Lowest level of a polyomino of 14 squares with free and repulsive walls

· · A · ·
B C D · ·
E F G · ·
H I J K L
· M N · ·

In the union of these 14 unit squares, a particle has the energy ∫|∇ψ|² + ∮αψ², so that ∂ψ/∂n + αψ = 0 on the boundary. Here α = 0.5 along the right of ADG, the top of A and the top of KL; and α = 0 (free, or Neumann) on every other wall. Bound the lowest eigenvalue λ, in the continuum. Also bound s = ∫ψ² over the walls with α = 0.5, for the normalized ground state.

Bounds are rounded outwards (lower ones down, upper ones up). Gaps and the bounds on s come from the printed numbers.

A constant ψ gives λ ≤ (0.5×6)/14 = 3/14. Along a straight run of squares, the energy per unit probability is at least the lowest level of an interval with the same length and end coefficients.

direction | runs | length | α at the ends | level ≥
along x | A | 1 | 0, 0.5 | 0.4267
along x | BCD, EFG | 3 | 0, 0.5 | 0.1085
along x | HIJKL | 5 | 0, 0 | 0
along x | MN | 2 | 0, 0 | 0
along y | ADGJN | 5 | 0, 0.5 | 0.0521
along y | BEH | 3 | 0, 0 | 0
along y | CFIM | 4 | 0, 0 | 0
along y | K, L | 1 | 0, 0.5 | 0.4267

No square's two runs are cheaper than H's, so slicing gives only λ ≥ 0.

From above, try a piecewise bilinear ψ with these corner values:

 ·  ·  6  5  ·  ·
18 16 11  7  ·  ·
18 17 14  9  ·  ·
19 18 15 11  7  6
19 18 17 14  9  8
 · 18 18 17  ·  ·

Summed over A to N, ∫|∇ψ|² = (120 + 16 + 124 + 160 + 12 + 60 + 136 + 6 + 34 + 112 + 160 + 30 + 4 + 52)/6 = 171 and ∫ψ² = (1950 + 10720 + 7630 + 3862 + 11670 + 9246 + 5470 + 12324 + 10420 + 7366 + 3862 + 2040 + 11344 + 9826)/36 = 5985/2. The integral of ψ² is 356 where α = 0.5. So λ ≤ 698/5985 ≤ 0.1167.

Hersch's method gives each shared edge its own number p, and adds p∫ψ² over that edge to the energy on one side and −p∫ψ² on the other, which changes nothing in total. Each square then separates into intervals with these Robin coefficients at their ends (α at walls), and λ is at least the lowest square's level. The table gives each interval's two coefficients and its ground state, with rounded constants and coordinates measured within the square, and adds up the exact levels, each rounded down.

square | x ends: ground state | y ends: ground state | level ≥
A | (0, 0.5): cos(0.653x) | (−0.542, 0.5): cosh(0.563(1−y) + 1.4) | 0.4267 − 0.3174 = 0.1093
B | (0, 0.151): cos(0.379x) | (−0.034, 0): cosh(0.185(1−y)) | 0.1436 − 0.0344 = 0.1092
C | (−0.151, 0.44): cos(0.450x + 0.32) | (−0.091, 0): cosh(0.306(1−y)) | 0.2027 − 0.0939 = 0.1088
D | (−0.44, 0.5): sinh(0.396(1−x) + 1.1) | (−0.156, 0.542): cos(0.516y + 0.29) | −0.1569 + 0.2665 = 0.1096
E | (0, 0.117): cos(0.336x) | (−0.036, 0.034): cosh(0.0568(1−y) + 0.69) | 0.1125 − 0.0033 = 0.1092
F | (−0.117, 0.255): cos(0.322x + 0.35) | (−0.078, 0.091): cos(0.0767y + 0.79) | 0.1033 + 0.0058 = 0.1091
G | (−0.255, 0.5): sin(0.329(1−x) + 0.58) | (−0.134, 0.156): sin(0.0330(1−y) + 0.21) | 0.1085 + 0.0010 = 0.1095
H | (0, 0.075): cos(0.270x) | (0, 0.036): cos(0.189y) | 0.0731 + 0.0355 = 0.1086
I | (−0.075, 0.153): cos(0.255x + 0.29) | (−0.031, 0.078): cos(0.210y + 0.15) | 0.0648 + 0.0438 = 0.1086
J | (−0.153, 0.456): cos(0.460x + 0.32) | (−0.206, 0.134): cosh(0.319(1−y) + 0.45) | 0.2115 − 0.1021 = 0.1094
K | (−0.456, 0.288): cosh(0.563(1−x) + 0.57) | (0, 0.5): cos(0.653y) | −0.3167 + 0.4267 = 0.1100
L | (−0.288, 0): cosh(0.564(1−x)) | (0, 0.5): cos(0.653y) | −0.3179 + 0.4267 = 0.1088
M | (0, 0.081): cos(0.281x) | (0, 0.031): cos(0.175y) | 0.0788 + 0.0306 = 0.1094
N | (−0.081, 0): cosh(0.289(1−x)) | (0, 0.206): cos(0.439y) | −0.0833 + 0.1926 = 0.1093

Hence λ ≥ 0.1086, set by H and I. Subdividing tightens this. Each row below uses the optimal p on its grid for the lower bound, and Rayleigh–Ritz with piecewise biquadratic functions for the upper one. Graded parts grow as 1:3:5:… from both ends.

parts per side | numbers p | functions | lower | upper | gap/upper | time
1 | 18 | 77 | 0.1092 | 0.1121 | 2.6% | 10 ms
2 equal | 92 | 265 | 0.1105 | 0.1118 | 1.2% | 20 ms
4 graded | 408 | 977 | 0.11121 | 0.11156 | 0.31% | 60 ms
8 graded | 1712 | 3745 | 0.111438 | 0.111530 | 0.082% | 0.2 s
16 graded | 7008 | 14657 | 0.111500 | 0.111525 | 0.022% | 1.1 s

If α = 0.5 is changed to β, the old ground state shows that the new level is at most 0.111525 + (β − 0.5)s.

β | lower | upper | hence
0.25 | 0.073632 | 0.073650 | s ≤ 0.152
0.45 | 0.10547 | 0.10552 | s ≤ 0.122
0.55 | 0.11693 | 0.11699 | s ≥ 0.108
0.75 | 0.13448 | 0.13455 | s ≥ 0.0918

The best biquadratic trial state has s = 0.114, with 57.9% along the right of ADG, 34.4% along the top of KL and 7.7% along the top of A.